A Delsarte–Yudin test of the axes through an eigenspace embedding of the point graph of a generalized quadrangle of order (2, 2) as a ground state of −r on ℝP⁸

N = 15 undirected axes in ℝ⁹ act as classical particles. Two at an angle θ have the distance r = sin θ. The energy E sums −r over all 105 pairs, and E₀ is its minimum. The candidate is the axes through the vertices of the point graph of a generalized quadrangle of order (2, 2), which is distance-regular with intersection array {6, 4; 1, 3}, projected on the eigenspace 1 of its adjacency matrix and normalized.

Bounds are rounded outwards (lower ones down, upper ones up). Unlike other decimals, differences from a bound (also as percentages) use its printed value.

A vertex has 6, 8 others at graph distances 1, 2. The eigenvalue equation for the inner products t_i at distance i reads 6t₁ = 1, 1 + t₁ + 4t₂ = t₁, so they are 1/6, −1/4. Their squares sum to 5/3 over all vertices, which confirms the dimension 15/(5/3) = 9. For axes these inner products are squared.

With t = cos²θ, a pair has f(t) = −(1 − t)^(1/2). The zonal polynomials of ℝP⁸ are P₁ = (9t − 1)/8, P₂ = (143t² − 66t + 3)/80, P₃ = (221t³ − 195t² + 39t − 1)/64, … Decimals are calculated from unrounded values, and then rounded.
t | partners n | f | P₁ | P₂ | P₃
1/36 | 6 | −0.9860133 | −3/32 | 331/20736 | −2911/2985984
1/16 | 8 | −0.96824584 | −7/128 | −29/4096 | 2989/262144
So E/N = ½ Σ n f = −6.831023. The candidate's structure factors S_k = 1 + Σ n P_k are S₁ = 0, S₂ = 14365/13824, S₃ = 1.0854, so it's a 1-design. Any configuration's S_k are sums of squares, and for h = Σ c_k P_k,
2E/N = 15c₀ − h(1) + Σ n (f − h) + Σ_(k≥1) c_k S_k.
A bound needs h ≤ f and c₁, c₂, … ≥ 0.

Interpolating f at its own 1/36, 1/36, 1/16, 1/16 gives Newton coefficients −0.9860133, 0.50709255, 0.13277702, 0.070170592, and h = −0.93985269 + 0.50992477 P₁ + 0.10428432 P₂ + 0.020320896 P₃. It proves E₀/N ≥ −6.89624, and misses the candidate by (c₂S₂ + c₃S₃)/2 ≈ 0.0652.

With S₁ = 0 the 14 partners have the mean t = 1/21, so Jensen's inequality suggests a tangent there. At t = 1/21, f = −0.97590007 and f′ = 0.51234754, so the tangent is h = −0.94337007 + 0.45542003 P₁. The slack f − h = (t − 1/21)² f⁽²⁾(ξ)/2 is nonnegative, like every derivative of f. Hence E₀/N ≥ (15c₀ − h(1))/2 ≈ (15 × (−0.94337007) − (−0.48795004))/2, and
−6.831301 ≤ E₀/N ≤ −6.831023.

These bounds differ by 0.000278, which is 0.11% of the 0.254 saved over random positions. Of the slack, 56.7% comes from t = 1/36 and 43.3% from t = 1/16. The best of 100 numerical descents has the candidate's energy, to 0.01% of the gap, so its optimality is left open here.